A correlation in the four-state Potts antiferromagnet on the medial martini lattice

The infinite medial martini lattice has sites A to F in each cell (x,y). The bonds are A–B, A–C, A–E(1,−1), A–F(0,−1), B–C, B–D, B–E, C–D, C–F, D–E, D–F, E–F(−1,0) and their translates, where a bare letter means cell 0. Each site has one of the colours a, b, c, d, and δᵢⱼ is 1 for equal colours and 0 otherwise. The Boltzmann weight has a factor (2/5)^δᵢⱼ for each bond. Bound ⟨δᵢⱼ⟩ on sites A and B, averaged over the lattice's symmetries, in any periodic Gibbs state.

Bounds are rounded outwards (lower ones down, upper ones up), and the gaps between them come from the printed numbers.

Averaging over lattice symmetries and permuting the colours keeps a state Gibbs. In a Gibbs state any finite set of free sites has Boltzmann probabilities given its boundary (the Dobrushin–Lanford–Ruelle equations), but the boundary's distribution is unknown. So any quantity's average lies between its least and greatest conditional mean, and terms that average to zero by symmetry may be added to it first. The tables give these conditional means, with one boundary state for each distinct row of means, and in each ⟨X⟩ is the wanted average.

Let site 0 = B be free, with the boundary 1 = A, 2 = C, 3 = D, 4 = E. Take X = (δ₀₁ + δ₀₄)/2, Y = (δ₁₂ + δ₃₄)/2, V = (δ₀₂ + δ₀₃)/2 and W = δ₂₃. By symmetry ⟨X⟩ = ⟨Y⟩ and ⟨V⟩ = ⟨W⟩.
boundary | odds a:b:c:d | X | Y | V | W | X − (1/11)(X − Y) | X − (4/27)(X − Y) − (1/30)(V − W)
aaaa | 16:625:625:625 | 16/1891 | 1 | 16/1891 | 1 | 0.099 | 0.188
aaab | 8:50:125:125 | 29/308 | 1/2 | 2/77 | 1 | 0.131 | 0.187
aaba | 8:50:125:125 | 2/77 | 1/2 | 29/308 | 0 | 0.069 | 0.093
aabb | 4:4:25:25 | 2/29 | 1 | 2/29 | 0 | 0.154 | 0.2046
aabc | 4:10:10:25 | 1/7 | 1/2 | 1/7 | 0 | 0.175 | 0.191
abab | 4:4:25:25 | 2/29 | 0 | 2/29 | 0 | 20/319 | 0.056
abac | 4:10:10:25 | 1/7 | 0 | 1/7 | 0 | 0.130 | 0.117
abba | 4:4:25:25 | 2/29 | 0 | 2/29 | 1 | 20/319 | 0.090
abbc | 10:4:10:25 | 10/49 | 0 | 4/49 | 1 | 0.186 | 0.204
abca | 4:10:10:25 | 4/49 | 0 | 10/49 | 0 | 0.074 | 0.063
abcd | 1:1:1:1 | 1/4 | 0 | 1/4 | 0 | 0.227 | 221/1080
X − (1/11)(X − Y) is least at abab and abba, so ⟨X⟩ ≥ 20/319. X − (4/27)(X − Y) − (1/30)(V − W) is greatest at abcd, so ⟨X⟩ ≤ 221/1080.

Let sites 0 = A and 1 = B be free, with the boundary 2 = C, 3 = E(1,−1), 4 = F(0,−1), 5 = D, 6 = E. Take X = δ₀₁, Y = δ₀₂ and V = δ₅₆. By symmetry ⟨X⟩ = ⟨Y⟩ and ⟨X⟩ = ⟨V⟩.
boundary | X | Y | V | X − (1/8)(X − Y) | X − (1/21)(X − Y) + (1/148)(X − V)
aaaaa | 0.158 | 0.026 | 1 | 0.142 | 0.146
aaaab | 0.151 | 0.025 | 0 | 0.135 | 0.146
aaabb | 0.134 | 0.023 | 1 | 0.120 | 0.123
aaabc | 0.129 | 0.022 | 0 | 0.116 | 0.125
aabaa | 0.1507 | 0.0757 | 1 | 0.141 | 0.141
aabab | 0.16677 | 0.07520 | 0 | 0.155 | 0.1635
aabac | 0.134 | 0.072 | 0 | 0.126 | 0.132
aabbb | 0.161 | 0.070 | 1 | 0.150 | 0.151
aabbc | 0.139 | 0.067 | 0 | 0.130 | 0.137
aabcc | 0.116 | 0.067 | 1 | 0.110 | 0.108
aabcd | 0.104 | 98/1523 | 0 | 0.099 | 0.103
abbaa | 0.1338 | 0.1853 | 1 | 0.140 | 0.130
abbab | 0.16131 | 0.18678 | 0 | 0.164 | 0.16361
abbac | 0.116 | 56/317 | 0 | 0.124 | 0.120
abbbb | 0.167 | 0.177 | 1 | 0.168 | 0.162
abbbc | 0.1395 | 0.1683 | 0 | 0.143 | 0.142
abbcc | 0.104 | 0.164 | 1 | 0.112 | 0.101
abbcd | 14/155 | 49/310 | 0 | 49/496 | 0.094
abcaa | 0.1294 | 0.2144 | 1 | 0.140 | 0.128
abcab | 0.13947 | 0.21161 | 0 | 0.148 | 0.144
abcad | 0.104 | 0.202 | 0 | 0.116 | 0.109
abcbb | 0.1395 | 0.1992 | 1 | 0.147 | 0.137
abcbc | 37/247 | 49/247 | 0 | 0.156 | 0.153
abcbd | 56/521 | 98/521 | 0 | 0.118 | 0.112
abcdd | 14/155 | 29/155 | 1 | 0.102 | 0.089
X − (1/8)(X − Y) is least at abbcd, so ⟨X⟩ ≥ 49/496. X − (1/21)(X − Y) + (1/148)(X − V) is greatest at abbab, so ⟨X⟩ ≤ 0.1637.

Let sites 0 = A, 1 = B and 2 = C be free, with the boundary 3 = E(1,−1), 4 = F(0,−1), 5 = D, 6 = E, 7 = F. Take X = (δ₀₁ + δ₀₂)/2, Y = δ₁₂, V = (δ₁₅ + δ₂₅)/2 and W = (δ₁₆ + δ₂₇ + δ₅₆ + δ₅₇)/4. By symmetry ⟨Y⟩ = ⟨V⟩ and ⟨X⟩ = ⟨W⟩.
boundary | X | Y | V | W | X + (7/8)(Y − V) + (3/16)(X − W) | X − (5/23)(Y − V) − (1/32)(X − W)
aaaaa | 0.1662 | 0.1662 | 0.0716 | 0.5358 | 0.180 | 0.157
aaaab | 0.156 | 0.148 | 0.130 | 0.300 | 0.145 | 0.157
aaabb | 0.145 | 0.157 | 0.183 | 0.075 | 0.135 | 0.148
aaabc | 0.1495 | 0.1298 | 0.1783 | 0.0649 | 0.123 | 0.1574
aabaa | 0.145 | 0.157 | 0.151 | 0.091 | 0.160 | 0.142
aabab | 0.1293 | 0.1449 | 0.1044 | 0.3022 | 0.132 | 0.126
aabac | 0.1285 | 0.1285 | 0.1445 | 0.0686 | 0.126 | 0.130
aabbb | 0.1162 | 0.1634 | 0.0553 | 0.5276 | 0.134 | 0.106
aabbc | 0.117 | 0.150 | 0.103 | 0.296 | 0.125 | 0.112
aabcc | 0.1127 | 0.1616 | 0.1481 | 0.0740 | 0.132 | 0.109
aabcd | 0.11780 | 0.13608 | 0.14454 | 0.06425 | 0.1204 | 0.118
abaaa | 0.14759 | 0.16514 | 0.06555 | 0.53278 | 0.163 | 0.138
abaab | 0.1510 | 0.1448 | 0.1215 | 0.3027 | 0.143 | 0.151
abaac | 0.1397 | 0.1495 | 0.1195 | 0.2977 | 0.136 | 0.138
ababb | 0.1557 | 0.1557 | 0.1733 | 0.0867 | 0.153 | 0.157
ababc | 0.144 | 0.128 | 0.166 | 0.067 | 0.125 | 0.150
abacc | 0.1281 | 0.1595 | 0.1696 | 0.0724 | 0.130 | 0.129
abacd | 0.13448 | 0.13448 | 0.16583 | 0.06332 | 0.12039 | 0.139
abcaa | 0.1281 | 0.1595 | 0.1447 | 0.0848 | 0.149 | 0.124
abcab | 0.1272 | 0.1272 | 0.1395 | 0.0698 | 0.127 | 0.128
abcac | 0.1191 | 0.1473 | 0.0999 | 0.2995 | 0.127 | 0.114
abcad | 0.1185 | 0.1333 | 0.1397 | 0.0663 | 0.123 | 0.118
abccc | 0.110 | 0.163 | 0.053 | 0.527 | 0.128 | 0.099
abccd | 0.1094 | 0.1516 | 0.0986 | 0.2949 | 0.121 | 0.104
abcdd | 0.1037 | 0.1628 | 1/7 | 1/14 | 0.127 | 0.098
X + (7/8)(Y − V) + (3/16)(X − W) is least at abacd, so ⟨X⟩ ≥ 0.1203. X − (5/23)(Y − V) − (1/32)(X − W) is greatest at aaabc, so ⟨X⟩ ≤ 0.1574.

Using every such identity gives a linear program for the boundary states' probabilities. Each row below adds one set of free sites, which replaces any that it contains. Gaps are relative to |⟨δᵢⱼ⟩ − 1/4|, the distance from random states, which is 0.121 at the last row's midpoint.
region added | unknowns | ⟨δᵢⱼ⟩ ≥ | ⟨δᵢⱼ⟩ ≤ | gap | time
each single site | 22 | 0.065 | 0.196 | 108% | 0.01 s
B, C | 22 | 0.079 | 0.172 | 77% | 0.01 s
A, B | 62 | 0.120 | 0.137 | 14% | 0.02 s
E(1,−1), A | 93 | 0.120 | 0.137 | 14% | 0.04 s
B, C, D | 85 | 0.120 | 0.137 | 14% | 0.03 s
A, B, C | 65 | 0.124 | 0.136 | 9.9% | 0.03 s
A, B, C, D | 42 | 0.124 | 0.136 | 9.9% | 0.02 s
A, B, C, D, E | 62 | 0.1267 | 0.1318 | 4.2% | 0.2 s

In row 7, the range is [0.119, 0.147] from one region and its own symmetries alone, the same with identities between single sites and [0.123, 0.136] with those between pairs. With the weight (2/5)^(δᵢⱼ) changed to w^(δᵢⱼ), row 7 gives [0.060, 0.076] at w = 1/6, [0.085, 0.097] at w = 1/4, [0.169, 0.178] at w = 3/5 and [0.201, 0.205] at w = 3/4.